The saturation field of a Heisenberg magnet on an infinite decorated chain of four sites per cell

Site i has spin sᵢ and spin vector Sᵢ (ħ = 1). H is the sum of h over all shifts of the site numbers by multiples of 4. When −BΣᵢ Sᵢᶻ is added, the fully polarized state is a ground state exactly when B ≥ B*. Enclose B* for
  (a) h = S₁·S₂ + S₁·S₄ + S₁·S₆ + S₃·S₄ + S₃·S₈ + S₄·S₅ + S₄·S₇ + S₄·S₈, with all spins 3/2
  (b) h = S₁·S₂ + S₁·S₄ + S₁·S₆ + S₃·S₄ + S₃·S₈ + S₄·S₅ + S₄·S₇ + S₄·S₈, with all spins 1/2
  (c) h = S₁·S₂ + 2S₁·S₄ + 2S₁·S₆ + S₃·S₄ + S₃·S₈ + S₄·S₅ + S₄·S₇ + 2S₄·S₈, with all spins 1/2
  (d) h = S₁·S₂ + S₁·S₄ + S₁·S₆ + S₃·S₄ + S₃·S₈ + S₄·S₅ + S₄·S₇ + S₄·S₈, with spin 1/2 on sites 1 and 3; 5/2 on sites 2 and 4

Bounds are rounded outwards (lower ones down, upper ones up). Percentages come from the rounded numbers as printed.

(a) Put nᵢ = sᵢ − Sᵢᶻ ≥ 0 and let J be the couplings. Counted from the polarized state, the energy is Σ Jnᵢnⱼ + Σ (B − Σⱼ Jsⱼ)nᵢ plus the transverse exchange. With |A|² = A†A, that exchange is the cross part of W/2, where
  W = |S₁⁺ + S₂⁺|² + |S₁⁺ + S₆⁺|² + (1/4)|S₄⁺ + 4S₇⁺|² + (1/2)|2S₃⁺ + S₄⁺ + S₈⁺|² + (1/2)|S₄⁺ + 2S₅⁺ + S₈⁺|² + translates.
The rest of W is Σ κᵢSᵢ⁻Sᵢ⁺, and Sᵢ⁻Sᵢ⁺ = nᵢ(2sᵢ + 1 − nᵢ) ≤ 2sᵢnᵢ. Both W and Σ Jnᵢnⱼ are nonnegative and can be dropped. So no number of flips lowers the energy once B ≥ Σⱼ Jsⱼ + κᵢsᵢ at every site:
site | Σⱼ Jsⱼ | κᵢ | field
1 | 6 | 1 + 1 + 2 = 4 | 12
2 | 3 | 1 + 1 = 2 | 6
3 | 9/2 | 4 + 2 = 6 | 27/2
4 | 21/2 | 1/4 + 1/2 + 1/2 + 1/2 + 1/2 = 9/4 | 111/8
So B* ≤ 111/8.

One magnon, made by Σ uᵢSᵢ⁻, lowers the energy if B < Σ Jsᵢsⱼ(uᵢ − uⱼ)²/Σ sᵢuᵢ². With u = (0, 0, 1, 6), changing sign from cell to cell,
  B* ≥ [(9/2)·6² + (9/4)·5² + (9/2)·7² + (9/4)·12²]/[(3/2)·1² + (3/2)·6²] = 1017/74 ≥ 13.7432.

Hence 13.7432 ≤ B* ≤ 13.875, a gap of 0.96% of the lower bound.

(b) Now
  W = |S₁⁺ + S₂⁺|² + |S₁⁺ + S₆⁺|² + (1/4)|S₄⁺ + 4S₇⁺|² + (1/2)|2S₃⁺ + S₄⁺ + S₈⁺|² + (1/2)|S₄⁺ + 2S₅⁺ + S₈⁺|² + translates.
It is enough that B reach these fields:
site | Σⱼ Jsⱼ | κᵢ | field
1 | 2 | 1 + 1 + 2 = 4 | 4
2 | 1 | 1 + 1 = 2 | 2
3 | 3/2 | 4 + 2 = 6 | 9/2
4 | 7/2 | 1/4 + 1/2 + 1/2 + 1/2 + 1/2 = 9/4 | 37/8
So B* ≤ 37/8.

With u = (0, 0, 1, 5), changing sign from cell to cell,
  B* ≥ [(1/2)·5² + (1/4)·4² + (1/2)·6² + (1/4)·10²]/[(1/2)·1² + (1/2)·5²] = 119/26 ≥ 4.5769.

Hence 4.5769 ≤ B* ≤ 4.625, a gap of 1.1% of the lower bound.

(c) Now
  W = |S₁⁺ + S₂⁺|² + (1/4)|4S₁⁺ + S₄⁺|² + 2|S₁⁺ + S₆⁺|² + (1/4)|4S₃⁺ + S₈⁺|² + |S₄⁺ + S₅⁺ + S₈⁺|² + |S₄⁺ + S₇⁺ + S₈⁺|² + translates.
It is enough that B reach these fields:
site | Σⱼ Jsⱼ | κᵢ | field
1 | 3 | 1 + 4 + 2 + 1 = 8 | 7
2 | 3/2 | 1 + 2 = 3 | 3
3 | 3/2 | 4 + 1 = 5 | 4
4 | 5 | 1/4 + 1/4 + 1 + 1 + 1 + 1 = 9/2 | 29/4
So B* ≤ 29/4.

With u = (−1, 0, 1, 8), changing sign from cell to cell,
  B* ≥ [(3/4)·1² + 9² + (1/2)·7² + (1/2)·16²]/[1² + (1/2)·8²] = 937/132 ≥ 7.0984.

Hence 7.0984 ≤ B* ≤ 7.25, a gap of 2.1% of the lower bound.

(d) Now
  W = |S₁⁺ + S₂⁺|² + |S₁⁺ + S₆⁺|² + (1/4)|S₄⁺ + 4S₇⁺|² + (1/2)|2S₃⁺ + S₄⁺ + S₈⁺|² + (1/2)|S₄⁺ + 2S₅⁺ + S₈⁺|² + translates.
It is enough that B reach these fields:
site | Σⱼ Jsⱼ | κᵢ | field
1 | 10 | 1 + 1 + 2 = 4 | 12
2 | 1 | 1 + 1 = 2 | 6
3 | 15/2 | 4 + 2 = 6 | 21/2
4 | 15/2 | 1/4 + 1/2 + 1/2 + 1/2 + 1/2 = 9/4 | 105/8
So B* ≤ 105/8.

With u = (0, 0, 1, 2), changing sign from cell to cell,
  B* ≥ [(5/2)·2² + (5/4)·1² + (5/2)·3² + (25/4)·4²]/[(1/2)·1² + (5/2)·2²] = 535/42 ≥ 12.7380.

Hence 12.7380 ≤ B* ≤ 13.125, a gap of 3.0% of the lower bound.